A triangle in the magnetic field B = 2

The vertices are (0, 0), (6, 6) and (1, 5). Bound the lowest eigenvalue λ₁ of the continuum (−i∇ − A)², with curl A = B and hard walls.

Bounds, including that on |A|, are rounded outwards (lower ones down, upper ones up). Percentages come from the printed bounds.

The flux is 2×12/2π = 3.82 quanta. Take A = B(0.3x − 0.5y + 1.3, 0.5x − 0.3y + 0.1).

corner | A/B | squared
(0, 0) | (1.3, 0.1) | 1.7
(6, 6) | (0.1, 1.3) | 1.7
(1, 5) | (−0.9, −0.9) | 1.62

So |A| ≤ 1.31B, and by the triangle inequality no √λₙ moves faster than 1.31 per unit of B. If the bound so carried for level n exceeds Ritz value n − 1, Lehmann–Goerisch restores tight lower bounds below n. Each step thus spends at least one level. At B = 0, where Lehmann–Goerisch starts the chain from Liu's bound on a higher level, 2.4051 ≤ λ₁ ≤ 2.4052. Each row carries one bound to the next field, checks it against the Ritz value below it, and encloses λ₁ there.

at the old B | new B | carried bound | Ritz | λ₁
λ₃₁ ≥ 40.75 | 0.02 | (√40.75 − 0.0262)² ≥ 40.41 | λ₃₀ ≤ 39.52 | 2.405 to 2.406
λ₂₉ ≥ 38.23 | 0.04 | (√38.23 − 0.0262)² ≥ 37.90 | λ₂₈ ≤ 37.38 | 2.405 to 2.406
λ₂₆ ≥ 35.51 | 0.06 | (√35.51 − 0.0262)² ≥ 35.19 | λ₂₅ ≤ 34.08 | 2.405 to 2.406
λ₂₄ ≥ 33.01 | 0.08 | (√33.01 − 0.0262)² ≥ 32.70 | λ₂₃ ≤ 31.96 | 2.405 to 2.406
λ₂₃ ≥ 31.08 | 0.1 | (√31.08 − 0.0262)² ≥ 30.78 | λ₂₂ ≤ 30.13 | 2.406 to 2.407
λ₂₁ ≥ 29.31 | 0.12 | (√29.31 − 0.0262)² ≥ 29.02 | λ₂₀ ≤ 28.36 | 2.407 to 2.408
λ₁₉ ≥ 27.44 | 0.28 | (√27.44 − 0.2096)² ≥ 25.28 | λ₁₈ ≤ 24.85 | 2.415 to 2.416
λ₁₇ ≥ 24.37 | 0.32 | (√24.37 − 0.0524)² ≥ 23.85 | λ₁₆ ≤ 23.41 | 2.418 to 2.419
λ₁₆ ≥ 23.22 | 0.38 | (√23.22 − 0.0786)² ≥ 22.46 | λ₁₅ ≤ 22.35 | 2.424 to 2.425
λ₁₅ ≥ 22.19 | 0.48 | (√22.19 − 0.131)² ≥ 20.97 | λ₁₄ ≤ 20.72 | 2.435 to 2.436
λ₁₄ ≥ 20.61 | 0.54 | (√20.61 − 0.0786)² ≥ 19.90 | λ₁₃ ≤ 19.73 | 2.443 to 2.444
λ₁₃ ≥ 19.55 | 0.7 | (√19.55 − 0.2096)² ≥ 17.74 | λ₁₂ ≤ 17.65 | 2.469 to 2.470
λ₁₂ ≥ 17.54 | 0.74 | (√17.54 − 0.0524)² ≥ 17.10 | λ₁₁ ≤ 16.88 | 2.476 to 2.477
λ₁₁ ≥ 16.85 | 0.8 | (√16.85 − 0.0786)² ≥ 16.21 | λ₁₀ ≤ 15.99 | 2.488 to 2.489
λ₁₀ ≥ 15.94 | 0.96 | (√15.94 − 0.2096)² ≥ 14.31 | λ₉ ≤ 14.15 | 2.524 to 2.526
λ₉ ≥ 14.11 | 1.08 | (√14.11 − 0.1572)² ≥ 12.95 | λ₈ ≤ 12.89 | 2.556 to 2.557
λ₈ ≥ 12.85 | 1.16 | (√12.85 − 0.1048)² ≥ 12.10 | λ₇ ≤ 11.92 | 2.579 to 2.580
λ₇ ≥ 11.90 | 1.36 | (√11.90 − 0.262)² ≥ 10.16 | λ₆ ≤ 9.989 | 2.643 to 2.644
λ₆ ≥ 9.983 | 1.48 | (√9.983 − 0.1572)² ≥ 9.014 | λ₅ ≤ 8.880 | 2.687 to 2.688
λ₅ ≥ 8.876 | 1.64 | (√8.876 − 0.2096)² ≥ 7.671 | λ₄ ≤ 7.600 | 2.749 to 2.750
λ₄ ≥ 7.594 | 1.9 | (√7.594 − 0.3406)² ≥ 5.832 | λ₃ ≤ 5.788 | 2.864 to 2.865
λ₃ ≥ 5.784 | 2 | (√5.784 − 0.131)² ≥ 5.171 | λ₂ ≤ 4.265 | 2.91254 to 2.91256

After 22 steps with 666 quintic functions (9.1 s), 2.91254 ≤ λ₁ ≤ 2.91256, a width of 0.0039% of the magnetic shift, which is about 2.91256 − 2.4051 = 0.50746. Also 4.264 ≤ λ₂ ≤ 4.265. The Landau bound λ₁ ≥ B reaches 69% of λ₁, and the diamagnetic bound, which is the field-free 2.4051, reaches 83%. Uncertified, the field-free state has the position covariance C ≈ [0.354, 0.160; 0.160, 0.354], so its shift B² det C/tr C ≈ 0.563 in the best linear gauge is 1.11 times the true one.